# Onsager's bound, improved by the squares of the random-phase approximation: one C–N σ bond and one N–H σ bond of the formamidinium ion with the three bonds at C in one plane

The formamidinium ion (CH₅N₂⁺, SMILES NC=[NH2+], with its heavy atoms numbered from the left), with the three bonds at C in one plane. Bond lengths in Å: C–N3 1.30; N3–H7 1.01. We keep 4 electrons in 4 localized RHF/6-31G* orbitals, and freeze the other 20. Filled in the mean field: 1 = σ(C–N3), 2 = σ(N3–H7). Empty: 3 = σ*(N3–H7), 4 = σ*(C–N3). The exchange integrals (pq|pq) listed below are rounded up, to keep the repulsion positive.

H = Σ h_pq E_pq + ½ Σ (pq|rs) (E_pq E_rs − δ_qr E_ps), where E_pq = a†_p↑ a_q↑ + a†_p↓ a_q↓. It is defined by these rounded integrals, in millihartree, with h_pq = h_qp and (pq|rs) = (qp|rs) = (rs|pq). Any others are zero.
h11 = −3065, h22 = −2816, h33 = −1705, h44 = −1664, h12 = −195, h13 = −35, h14 = 262, h23 = −293, h24 = 48, h34 = 42
(11|11) = 831, (11|22) = 487, (11|33) = 444, (11|44) = 732, (22|22) = 783, (22|33) = 684, (22|44) = 478, (33|33) = 673, (33|44) = 435, (44|44) = 708
(12|12) = 21, (13|13) = 20, (14|14) = 165, (23|23) = 167, (24|24) = 24, (34|34) = 20
(11|12) = 6, (11|13) = −11, (11|14) = −47, (11|23) = 125, (11|24) = −34, (11|34) = 8, (22|12) = 31, (22|13) = 28, (22|14) = −114, (22|23) = 61, (22|24) = 5, (22|34) = 3, (33|12) = 19, (33|13) = 22, (33|14) = −104, (33|23) = −3, (33|24) = 7, (33|34) = 5, (44|12) = 2, (44|13) = −9, (44|14) = −26, (44|23) = 124, (44|24) = −26, (44|34) = 13
(12|13) = 18, (12|14) = −16, (12|23) = 11, (12|24) = −15, (12|34) = −14, (13|14) = −2, (13|23) = −4, (13|24) = −12, (13|34) = −16, (14|23) = −53, (14|24) = −10, (14|34) = −10, (23|24) = −3, (23|34) = 11, (24|34) = 17

Proved bounds are rounded outwards, the gaps between them come from the printed numbers, and a number after “at most” is rounded up. Means, estimates and other approximate numbers below are rounded one at a time, so a list of them can miss its exact total in the last digit, and one that shows as zero may just be small. The bounds and gains that are used to compare choices come from unrounded coefficients, so a proof with rounded ones can differ from them. Choices that are combined are tuned again together, so their gains do not simply add.

The aim is to bound the lowest energy E of 4 electrons from below, by writing H as nonnegative operators plus a one-electron operator. Write E12 for E_pq with p = 1 and q = 2, n1 = E11, T12 = E12 + E21 and |A|² = A†A.

## The repulsion as a sum of squares

Measure the densities from their mean-field values: δn1 = n1 − 2, δn2 = n2 − 2, δn3 = n3 and δn4 = n4. Let X_pq be δn_p for p = q and T_pq for p < q, and W = ½ Σ (pq|rs) X_pq X_rs, summed over p ≤ q and r ≤ s. Then H − W = Σ h_pq E_pq + J − S. Here J is the mean field's Hartree potential less its Hartree energy, and S = ½ Σ (pr|rq) E_pq is the self-interaction:
J = −5176 + 2636 n1 + 2540 n2 + 2256 n3 + 2420 n4 + 74 T12 + 34 T13 − 322 T14 + 372 T23 − 58 T24 + 22 T34
S = 518.5 n1 + 497.5 n2 + 440 n3 + 458.5 n4 + 11.5 T12 + 6 T13 − 52 T14 + 46.5 T23 − 13 T24 + 6.5 T34

Completing the square in each X in turn (a Cholesky factorization) writes W as a sum of squares of Hermitian operators, whose weights are all positive: δn1 416, δn2 249, δn3 37, δn4 29, T12 9.0, T13 1.8, T14 45, T23 34, T24 2.5, T34 0.56. Dropping W, as Onsager did, leaves
H ≥ −5176 − 947.5 n1 − 773.5 n2 + 111 n3 + 297.5 n4 − 132.5 T12 − 7 T13 − 8 T14 + 32.5 T23 + 3 T24 + 57.5 T34
A one-electron operator is least when the lowest eigenvectors of its matrix are filled with two electrons each. Its eigenvalues, rounded down, are −1019.2, −703.3, 95.8 and 314, so E ≥ −5176 − 2·1019.2 − 2·703.3 = −8621. Here and below, weights and slacks are shown rounded, but the weights' signs and the bounds on the eigenvalues were checked in exact arithmetic.

## A trial state

H is small enough to diagonalize numerically, so we use the ground state and its energy to choose a short trial state, allowing up to seven configurations and 26 determinants in all. For an upper bound, mix these configurations, where |↑↓02⟩ means a†_1↑ a†_2↓ a†_4↑ a†_4↓ acting on the vacuum, and so on:
φ1 = |2200⟩
φ2 = |2020⟩
φ3 = |0202⟩
φ4 = |↑↑↓↓⟩ − 2|↑↓↑↓⟩ + |↑↓↓↑⟩ + |↓↑↑↓⟩ − 2|↓↑↓↑⟩ + |↓↓↑↑⟩
φ5 = |↑↓02⟩ − |↓↑02⟩
φ6 = |2002⟩
The determinant |2200⟩ has the energy −2·3065 − 2·2816 + 831 + 783 + 4·487 − 2·21 = −8242. By the Slater–Condon rules, the lower triangle of ⟨φi|H + 8242|φj⟩ is
φ1: 0
φ2: 167, 1942
φ3: 165, 0, 2637
φ4: −318, −234, −234, 28734
φ5: 20, 0, −300, −408, 4960
φ6: 24, 20, 21, 84, −350, 2921
Take ψ = 100 φ1 − 8 φ2 − 6 φ3 + φ4 − φ5 − φ6. Then ⟨ψ|H + 8242|ψ⟩ = −278293 and ⟨ψ|ψ⟩ = 10115, so E ≤ −8242 − 278293/10115 ≤ −8269.5.

## Where the slack is

Dropping W treats every X as if it could stay at zero. But in |2200⟩ a transition density T_ia, from an orbital i to an emptier orbital a, has ⟨T_ia²⟩ = n_i − n_a, so the loss should be near ½ Σ (n_i − n_a)(ia|ia) = 20 + 165 + 167 + 24 = 376. The bounds are in fact about 351.5 apart, of which ⟨W⟩ in ψ is 325.5, and 26.0 is the one-electron operator's mean in ψ above its minimum.

## Squares that nearly vanish on the ground state

The de-excitation E_ia gives zero on the mean-field state, so a square built around it wastes little. With a little T_ia added, w E_ia + c T_ia = (w + c) E_ia + c E_ai has the form of an annihilation operator of the random-phase approximation. For any C = Σ c_pq X_pq and w > 0,
|w E_ia + C|²/w = w E_ai E_ia + ½ (T_ia C + C T_ia) + C²/w + ½ [E_ai − E_ia, C].
The two middle terms come out of W. The commutator is a one-electron operator, by [E_pq, E_rs] = δ_qr E_ps − δ_ps E_rq. The first term has to be paid for by the gap between the two orbitals' levels, which are the coefficients of n_i and n_a in the bound on H above. The operator E_ai E_ia is at most 2, and vanishes if a is empty or i is full, so for any split w = u + v with u, v ≥ 0,
2u (2 − n_i) + 2v n_a − w E_ai E_ia ≥ 0.
Subtracting this from H raises level i by 2u and lowers level a by 2v. For an estimate take C = c T_ia alone. It uses up the term ½ K T_ia² of W, where K = (ia|ia), when c + c²/w = K/2, and its commutator c (n_a − n_i) then gains c for each electron that i has more than a. The levels meet when 2w + 2c reaches their gap Δ, which gives c = KΔ/(2K + 2Δ).

| excitation i → a | K | Δ | c | w | estimated gain |
| --- | --- | --- | --- | --- | --- |
| 1 → 3 | 20 | 1058.5 | 10 | 519 | 20 |
| 1 → 4 | 165 | 1245 | 73 | 550 | 146 |
| 2 → 3 | 167 | 884.5 | 70 | 372 | 140 |
| 2 → 4 | 24 | 1071 | 11.7 | 524 | 23 |

Excitations that share an orbital have to share its distance from the Fermi level, so begin with the best set that share none, leaving out any that gains under a tenth as much as the largest. That is 1 → 4 and 2 → 3, for an estimated gain of 286. Once T_ia² is used up, W can stay positive only if its other terms with T_ia go too. So each further X_pq enters C with about (ia|pq)/(1 + 2c/w), less whatever any other squares already take of that coupling. Since all the levels have to fit around one Fermi level, we take w and its split into u and v from a numerical optimization of every coefficient, and then tune them to suit this rule for C.

For 1 → 4 take u = 190 and v = 240:
760 − 380 n1 + 480 n4 − 430 E41E14 ≥ 0
|430 E14 + C14|²/430 ≥ 0, with C14 = 70 T14 − 29 δn1 − 83 δn2 − 79 δn3 − 13 δn4 − 12 T12 − 2 T13 − 23.2 T23 − 8 T24 − 7 T34
½ [E41 − E14, C14] = −70 n1 + 70 n4 + 4 T12 + 3.5 T13 − 8 T14 − 6 T24 − T34

For 2 → 3 take u = 160 and v = 120:
640 − 320 n2 + 240 n3 − 280 E32E23 ≥ 0
|280 E23 + C23|²/280 ≥ 0, with C23 = 66.3 T23 + 83 δn1 + 35 δn2 − 8 δn3 + 83 δn4 + 7 T12 − 3 T13 − 15.1 T14 − 3 T24 + 7 T34
½ [E32 − E23, C23] = −66.3 n2 + 66.3 n3 + 1.5 T12 + 3.5 T13 + 21.5 T23 − 3.5 T24 − 1.5 T34

Subtract all these nonnegative operators from H. An exact Cholesky factorization confirms that what remains of W is still a sum of squares. Its terms in the T_ia² are roughly
10 T13² + 0.29 T14² + 0.25 T23² + 12 T24²
Dropping it leaves
H ≥ −6576 − 497.5 n1 − 387.2 n2 − 195.3 n3 − 252.5 n4 − 138 T12 − 14 T13 + 11 T23 + 12.5 T24 + 60 T34
Its eigenvalues, rounded down, are −591.3, −296.6, −290.1 and −154.6, so E ≥ −6576 − 2·591.3 − 2·296.6 = −8351.8.

The lower bound is at most 82.3 below the upper bound. Evaluating each nonnegative part in ψ shows where that slack lies.

| part | slack |
| --- | --- |
| the bound on E41E14 | 3.6 |
| the square for 1 → 4 | 7.6 |
| the bound on E32E23 | 3.8 |
| the square for 2 → 3 | 10.9 |
| what remains of W | 45.5 |
| the one-electron part | 10.9 |

## What to add next

- A square for another excitation takes its exchange integral out of W, but competes for the same gaps.
- The bound on E_ai E_ia is loose when both electrons have moved from i to a. Squares of pair operators can put that slack to use. A plain square leaves a loss of K − 2c = K²/(K + Δ), which is roughly twice the pair's true correlation energy, so they should win back about half of that.
- Any sum q of the δn is an integer, so q(q + 1) ≥ 0 and q(q − 1) ≥ 0. Subtracting a multiple of the first spends some of W to lower those orbitals' levels, and of the second to raise them, which can leave more room for u and v.
- A leftover term in T_ia lets the one-electron part mix i and a without paying any repulsion. Centring the squares on another density adds that density's potential, which can cancel the term.

With every coefficient optimized numerically, the inequalities used so far would give about −8350.0. The table has a selection of candidates. The last column is how much each candidate would add to that, optimized in the same way (computed, not proved).

| candidate | evidence | gain |
| --- | --- | --- |
| a square for 1 → 3 | what remains of W's T13² term is 20 in ψ, and level 3 is now 302 above level 1 | 17.9 |
| a square for 2 → 4 | what remains of W's T24² term is 23 in ψ, and level 4 is now 135 above level 2 | 13.5 |
| pair squares for 1 → 4 | ½ K²/(K + Δ) ≈ 9.7 | 9.4 |
| pair squares for 2 → 3 | ½ K²/(K + Δ) ≈ 13.3 | 12.8 |
| an upward shift of levels 1 and 4 | now at −498 and −253 | 0.0 |
| a downward shift of levels 2 and 3 | now at −387 and −195 | 0.0 |
| new centres | T24 has the coefficient 13, and level 4 is now 135 above level 2 | 4.9 |

Go through the best candidates in order of gain, keeping each that still adds enough to those already kept, up to three now and two more in a second and last round. What counts as enough is set afresh in each round, from its best gain and the distance to the upper bound. Take a square for 1 → 3, a square for 2 → 4 and pair squares for 2 → 3, for a bound of about −8302.2.

After that the others would add: pair squares for 1 → 4, 10.7; an upward shift of levels 1 and 4, 0.0; a downward shift of levels 2 and 3, 0.0; new centres, 0.6.

Take pair squares for 1 → 4 as well, for a bound of about −8291.5.

## The improved proof

Start again from Onsager's form of H, with new weights and with operators D in place of the C. The weights are found as before, and the D follow the same rule as the C. With that rule and the rounding, the proof can fall short of the optimized bound.

With the pair operator P_p = a_p↓ a_p↑, the bound on E_ai E_ia still holds after subtracting 2u |P_i†|² + 2v |P_a|². Put in their place 2u |P_i† + t P_a†|² + 2v |P_a + t P_i|², which nearly vanish if −t is near the amplitude for moving the pair from i to a. Since 2 (P_a†P_i + P_i†P_a) = T_ia² − 2 E_ai E_ia + n_a − n_i, 2|P_i|² ≤ n_i and 2|P_a†|² ≤ 2 − n_a, that gives
2u (2 − n_i) + 2v n_a + ½ s (T_ia² + n_a − n_i) + u t² (2 − n_a) + v t² n_i − w E_ai E_ia ≥ 0,
where s = 2 (u + v) t and w = u + v + s. We round u t² and v t² up.

For 1 → 4 take u = 150, v = 160 and s = 64, so that t ≈ 0.10:
603.2 − 330.2 n1 + 350.4 n4 + 32 T14² − 374 E41E14 ≥ 0
|374 E14 + D14|²/374 ≥ 0, with D14 = 44 T14 − 30 δn1 − 88 δn2 − 85 δn3 − 12 δn4 − 12 T12 − 1.7 T13 − 22.7 T23 − 7.3 T24 − 7 T34
½ [E41 − E14, D14] = −44 n1 + 44 n4 + 3.65 T12 + 3.5 T13 − 9 T14 − 6 T24 − 0.85 T34

For 2 → 3 take u = 140, v = 120 and s = 64, so that t ≈ 0.12:
564.4 − 310.1 n2 + 269.8 n3 + 32 T23² − 324 E32E23 ≥ 0
|324 E23 + D23|²/324 ≥ 0, with D23 = 44 T23 + 95 δn1 + 40 δn2 − 10 δn3 + 96 δn4 + 8 T12 − 2.8 T13 − 19.6 T14 − 2.7 T24 + 8 T34
½ [E32 − E23, D23] = −44 n2 + 44 n3 + 1.4 T12 + 4 T13 + 25 T23 − 4 T24 − 1.35 T34

For 1 → 3 take u = 64 and v = 0:
256 − 128 n1 − 64 E31E13 ≥ 0
|64 E13 + D13|²/64 ≥ 0, with D13 = 8.4 T13 − 11 δn1 + 23 δn2 + 17 δn3 − 8 δn4 + 13 T12 − 0.3 T14 − 0.6 T23 − 5.1 T24 − 11 T34
½ [E31 − E13, D13] = −8.4 n1 + 8.4 n3 + 0.3 T12 − 14 T13 + 5.5 T14 + 6.5 T23 − 0.15 T34

For 2 → 4 take u = 0 and v = 51:
102 n4 − 51 E42E24 ≥ 0
|51 E24 + D24|²/51 ≥ 0, with D24 = 9.5 T24 − 26 δn1 + 4 δn2 + 5 δn3 − 19 δn4 − 10 T12 − 4.1 T13 − T14 − 0.4 T23 + 11 T34
½ [E42 − E24, D24] = −9.5 n2 + 9.5 n4 + 0.5 T12 − 5 T14 − 5.5 T23 + 11.5 T24 − 0.2 T34

Subtract all these nonnegative operators from H. An exact Cholesky factorization confirms that what remains of W is still a sum of squares. Its terms in the T_ia² are roughly
0.14 T13² + 0.12 T14² + 0.14 T23² + 0.16 T24²
Dropping it leaves
H ≥ −6599.6 − 436.9 n1 − 409.9 n2 − 211.2 n3 − 208.4 n4 − 138.35 T12 − 0.5 T13 + 0.5 T14 + 6.5 T23 + 1.5 T24 + 60.05 T34
Its eigenvalues, rounded down, are −562.5, −285.2, −269.3 and −149.6, so E ≥ −6599.6 − 2·562.5 − 2·285.2 = −8295.

The lower bound is at most 25.5 below the upper bound. Evaluating each nonnegative part in ψ shows where that slack lies.

| part | slack |
| --- | --- |
| the bound on E41E14 | 1.8 |
| the square for 1 → 4 | 2.3 |
| the bound on E32E23 | 1.6 |
| the square for 2 → 3 | 2.0 |
| the bound on E31E13 | 1.1 |
| the square for 1 → 3 | 3.0 |
| the bound on E42E24 | 0.9 |
| the square for 2 → 4 | 3.8 |
| what remains of W | 2.8 |
| the one-electron part | 6.3 |
| rounding of the total and of the rows above | −0.1 |

## Result

So −8295.0 ≤ E ≤ −8269.5 is proved for this Hamiltonian. The window is 25.5 millihartree wide, against the 27.5 by which the upper bound lies below the mean-field determinant. Diagonalizing in floating point gives E ≈ −8270.2, which isn't part of the proof.